Weighted clusters for a Kitaev–Heisenberg-type model on a three-coordinated hexagonal net, K = (1, 1), J = 0.2

Spins 1/2 with Pauli matrices σ = (X, Y, Z) sit on an infinite three-coordinated hexagonal net. Its 3D cell has six sites (A1 to A6), and A4(0,0,1) is A4 shifted by (0,0,1) cells. Each cell's nine bonds form two symmetry classes:
class 1, K₁ = 1: x-bond A1–A6; y-bond A2–A3; z-bond A4–A5 (making dimers)
class 2, K₂ = 1: x-bonds A2–A4(0,0,1), A3–A5(0,−1,1); y-bonds A1–A4, A5–A6(1,1,0); z-bonds A1–A2, A3–A6(1,0,0) (making chains)
H = Σ K σᵞᵢσᵞⱼ + J Σ σᵢ·σⱼ counts each bond once, with J = 0.2. Here γ is the bond's own axis. Bound the ground-state energy per site, e.

Bounds are rounded outwards (lower ones down, upper ones up). Unless stated otherwise, gaps and percentages come from the printed numbers.

Let k₁, k₂ be the means of ⟨σᵞσᵞ⟩ over each class and c₁, c₂ those of ⟨σ·σ⟩ over each class. Then e = 0.5 k₁ + k₂ + 0.1 c₁ + 0.2 c₂. A symmetry that permutes the bonds' axes permutes X, Y and Z with them, by a rotation that includes time reversal if the permutation is odd. One bond is diagonal in Bell states, with levels −1.6, −0.8, 1.2, 1.2. Term by term, e ≥ −(3/2) × 1.6 = −2.4000.

Any state bounds e from above. These repeat a unit along the given cell vectors, perhaps with commuting or disjoint gates on top, so that interval arithmetic can evaluate them on the infinite lattice.
optimized unit | repeated by | e ≤
twelve unentangled spins | (1,0,0) (0,1,0) (0,0,2) | −0.8 + 10⁻⁶
twelve spins with 18 commuting gates exp(−iθSᶻSᶻ), one a bond, in local axes | (1,0,0) (0,1,0) (0,0,2) | −1.1212
one 14-site and one 10-site cluster | (1,2,0) (1,0,0) (0,0,2) | −1.0807
one 13-site and one 11-site cluster joined by five 4-site and one 3-site gate | (1,1,−2) (1,0,0) (0,1,2) | −1.1568

For Anderson's cluster bound, spread one cell's total couplings, 3 for k₁, 6 for k₂, 0.6 for c₁ and 1.2 for c₂, over the matching terms in a cluster, to make an operator W. Averaged over its symmetry copies, ⟨W⟩ = 6e in the ground state, so e ≥ λ/6 for its lowest eigenvalue λ. The weights can be tuned, and other terms added with weights that cancel over equivalent places, since neither changes that average. These are five of 34 clusters tried with tuned weights, each the best trade-off of bound and simplicity in its size range, except IV, picked as a weaker contrast:
I, a class-1 bond with its four neighbours: A1, A6, A2, A4, A3(−1,0,0), A5(−1,−1,0)
II, A1 with its three neighbours and four further sites: A1, A6, A2, A4, A2(0,0,−1), A4(0,0,1), A3, A5
III, A1 with its three neighbours and six further sites: A1, A6, A2, A4, A2(0,0,−1), A4(0,0,1), A3, A5, A3(−1,0,0), A5(−1,−1,0)
IV, a class-1 bond with its four neighbours and four further sites: A1, A6, A2, A4, A3(−1,0,0), A5(−1,−1,0), A2(0,0,−1), A4(0,0,1), A3(−1,0,−1), A5(−1,−1,1)
V, A1 with its three neighbours and eight further sites: A1, A6, A2, A4, A2(0,0,−1), A4(0,0,1), A3, A5, A3(−1,0,0), A5(−1,−1,0), A1(0,0,1), A1(0,0,−1)

The table has certified lower bounds on e, with the number of free weights in brackets. The gap is from a row's best bound to the best trial state's energy, relative to that energy's magnitude, 1.1568.
cluster | sites | bonds by class | equal weights | tuned weights | added pair terms | added four-site terms | gap | seconds
I | 6 | 1+4 | −1.3547 | none free | −1.3525 (1) | none free | 17% | 0.2
II | 8 | 3+4 | −1.3679 | −1.3092 (4) | −1.2841 (24) | not run | 11% | 0.6
III | 10 | 3+6 | −1.3178 | −1.2699 (6) | −1.2410 (35) | not run | 7.3% | 2
IV | 10 | 1+8 | −1.6621 | −1.3200 (2) | −1.2802 (13) | not run | 11% | 1
V | 12 | 3+8 | −1.4539 | −1.2689 (8) | −1.2368 (61) | not run | 6.9% | 22
On V, tuned weights close 62% of the gap from −1.4539 and added pair terms 11%.

Number the sites of III from 1 to 10. Each row's terms share its weight evenly.
for | terms | equal weight | mean in a ground state of that W | tuned weight
k₁ | 1–2 | 1 | −0.434 | 1.75
k₁ | 3–7, 4–8 | 2 | −0.624 | 1.25
k₂ | 1–3, 1–4 | 2 | −0.434 | 3.5
k₂ | 2–9, 2–10 | 2 | −0.624 | 1.25
k₂ | 3–6, 4–5 | 2 | −0.624 | 1.25
c₁ | 1–2 | 0.2 | −1.213 | 0.34
c₁ | 3–7, 4–8 | 0.4 | −1.779 | 0.26
c₂ | 1–3, 1–4 | 0.4 | −1.213 | 0.68
c₂ | 2–9, 2–10 | 0.4 | −1.779 | 0.26
c₂ | 3–6, 4–5 | 0.4 | −1.779 | 0.26
Equal weights let k₂ be −0.624 on 2–9 but −0.434 on the equivalent 1–3. Tuning gives these two terms the weights 0.63 and 1.8, and both means become −0.543 in a mixture of the tuned W's lowest states. With these rounded weights, interval Cholesky factorization proves W ≥ −7.6194, so e ≥ −1.2699.

That optimum still tells apart operators that the lattice makes equivalent. Added terms equalize the sets (a), (b) and (c) in turn, each the best of up to four tried, using five of the 29 further free weights.
set | added terms | mean just before its turn | weight
(a) | Y₁Y₇, Z₁Z₈ | 0.271 | 0.24
(a) | X₁X₉, X₁X₁₀ | 0.254 | −0.34
(a) | X₂X₃, X₂X₄ | 0.277 | −0.12
(a) | Y₆Y₇, Z₅Z₈ | 0.412 | 0.22
(b) | X₄X₆, X₃X₅ | −0.294 | −0.2
(b) | Y₄Y₆, Z₃Z₅ | −0.149 | 0.2
(c) | Y₃Y₁₀, Z₄Z₉ | −0.304 | −0.27
(c) | Y₄Y₉, Z₃Z₁₀ | −0.190 | 0.27
The ten earlier weights are now 1.11, 1.89, 2.91, 1.58, 1.51, 0.49, 0.11, 0.93, 0.05, 0.22. With this rounding, W ≥ −7.5779, so e ≥ −1.2630, a gain of 0.0069. With unrounded weights, the three steps bring 26%, 35% and 39% of the gain. The table's −1.2410 comes from a separate certificate, with all 35 free weights tuned to seven decimals.

The best lower bound is the table's entry for V with added pair terms, whose certificate isn't printed. So −1.2368 ≤ e ≤ −1.1568, which is 0.3568 to 0.4368 below the unentangled state's −0.8. Diagonalizing 12 sites with periods (1,0,0) (0,1,0) (0,0,2) gives an uncertified −1.2654, which the lower bound rules out for the infinite lattice.
uncertified mean | optimum of cluster V | best trial state | difference × coefficient in e
k₁ | −0.5294 | −0.4941 | 0.0177
k₂ | −0.5281 | −0.4883 | 0.0398
c₁ | −1.4919 | −1.4095 | 0.0082
c₂ | −1.4740 | −1.4029 | 0.0142
The last column adds up to 0.0799, which differs from cluster V's gap of 0.0800 owing to rounding.

Retuning cluster III, without added terms, at other values of J gives these bounds, beside its uncertified means:
J | e ≥ | k₁ | k₂ | c₁ | c₂
−0.4 | −1.0861 | −0.53 | −0.53 | 0.49 | 0.50
−0.2 | −0.9446 | −0.54 | −0.54 | 0.45 | 0.45
0 | −0.8204 | −0.55 | −0.55 | −0.54 | −0.84
0.4 | −1.7273 | −0.54 | −0.54 | −1.53 | −1.53
0.6 | −2.1875 | −0.54 | −0.54 | −1.54 | −1.54
1 | −3.1119 | −0.53 | −0.53 | −1.54 | −1.54
Used as a trial state at another J, the original ground state has energy e + (0.5 c₁ + c₂)(J − 0.2), which can't be below that row's bound. Since e ≤ −1.1568, J = 1 gives 0.5 c₁ + c₂ ≥ (−3.1119 + 1.1568)/0.8 ≥ −2.444 and J = 0 gives 0.5 c₁ + c₂ ≤ (−0.8204 + 1.1568)/(−0.2) ≤ −1.682.